Matching powers in a factorization for a sextic double well

(a) A particle on the line has H = −d²/dx² + V with V = 9x⁶ + 9x³ − 9x² (ħ²/2m = 1). E₀ is its lowest energy. Choose the factorization so as to cancel as much of V as possible. Does it give E₀ exactly?
(b) As in (a), with V = 9x⁶ + 12x³ − 9x².
(c) As in (a), with V = 9x⁶ + 18x³ − 9x².

Bounds are rounded outwards (lower ones down, upper ones up). Percentages come from the rounded numbers as printed.

(a) For real W(x), integrating ‖ψ′ + Wψ‖² by parts gives H = A†A + U, with A = d/dx + W and U = V + W′ − W². As A†A ≥ 0, E₀ ≥ inf U, and a number lies under U if the difference can be written with no negative term. Take W = ax³ + bx² + kx + s, and cancel the coefficients in U of
  x⁶: 9 − a² = 0, take a = 3
  x⁵: −2ab = −6b = 0, so b = 0
  x⁴: −2ak − b² = −6k = 0, so k = 0
  x³: −2as − 2bk + 9 = 9 − 6s = 0, so s = 3/2

With W = 3x³ + 3/2,
  W′ = 9x² and W² = 9x⁶ + 9x³ + 9/4
  U = −9/4
is constant. A annihilates χ = exp(−∫W), and χ = e^(−3x⁴/4 − 3x/2) has finite energy. So E₀ = −9/4 exactly.

For comparison: take ψ = φ = e^(−3(x + 2/3)²), so that ψ′/φ = −6x − 4. Averaging over the normalized φ², x is Gaussian with mean −2/3 and variance 1/12, so ⟨x⟩ = −2/3, ⟨x²⟩ = 19/36, ⟨x³⟩ = −25/54 and ⟨x⁶⟩ = 22501/46656. Then
  kinetic = ⟨36x² + 48x + 16⟩ = 19 − 32 + 16 = 3
  potential = ⟨9x⁶ + 9x³ − 9x²⟩ = 22501/5184 − 25/6 − 19/4 = −23723/5184
and E₀ ≤ 3 − 23723/5184 = −8171/5184 < −1.576. That is too high by 9.7% of the zero-point energy (6.97).

(b) Take W = ax³ + bx² + kx + s, and cancel the coefficients in U of
  x⁶: 9 − a² = 0, take a = 3
  x⁵: −2ab = −6b = 0, so b = 0
  x⁴: −2ak − b² = −6k = 0, so k = 0
  x³: −2as − 2bk + 12 = 12 − 6s = 0, so s = 2

With W = 3x³ + 2,
  W′ = 9x² and W² = 9x⁶ + 12x³ + 4
  U = −4
is constant. A annihilates χ = exp(−∫W), and χ = e^(−3x⁴/4 − 2x) has finite energy. So E₀ = −4 exactly.

For comparison: take ψ = φ = e^(−4(x + 3/4)²), so that ψ′/φ = −8x − 6. Averaging over the normalized φ², x is Gaussian with mean −3/4 and variance 1/16, so ⟨x⟩ = −3/4, ⟨x²⟩ = 5/8, ⟨x³⟩ = −9/16 and ⟨x⁶⟩ = 591/1024. Then
  kinetic = ⟨64x² + 96x + 36⟩ = 40 − 72 + 36 = 4
  potential = ⟨9x⁶ + 12x³ − 9x²⟩ = 5319/1024 − 27/4 − 45/8 = −7353/1024
and E₀ ≤ 4 − 7353/1024 = −3257/1024 < −3.18. That is too high by 10% of the zero-point energy (8.00).

(c) Take W = ax³ + bx² + kx + s, and cancel the coefficients in U of
  x⁶: 9 − a² = 0, take a = 3
  x⁵: −2ab = −6b = 0, so b = 0
  x⁴: −2ak − b² = −6k = 0, so k = 0
  x³: −2as − 2bk + 18 = 18 − 6s = 0, so s = 3

With W = 3x³ + 3,
  W′ = 9x² and W² = 9x⁶ + 18x³ + 9
  U = −9
is constant. A annihilates χ = exp(−∫W), and χ = e^(−3x⁴/4 − 3x) has finite energy. So E₀ = −9 exactly.

For comparison: take ψ = φ = e^(−21(x + 1)²/4), so that ψ′/φ = −21x/2 − 21/2. Averaging over the normalized φ², x is Gaussian with mean −1 and variance 1/21, so ⟨x⟩ = −1, ⟨x²⟩ = 22/21, ⟨x³⟩ = −8/7 and ⟨x⁶⟩ = 5612/3087. Then
  kinetic = ⟨441x²/4 + 441x/2 + 441/4⟩ = 231/2 − 441/2 + 441/4 = 21/4
  potential = ⟨9x⁶ + 18x³ − 9x²⟩ = 5612/343 − 144/7 − 66/7 = −4678/343
and E₀ ≤ 21/4 − 4678/343 = −11509/1372 < −8.388. That is too high by 6.2% of the zero-point energy (9.91).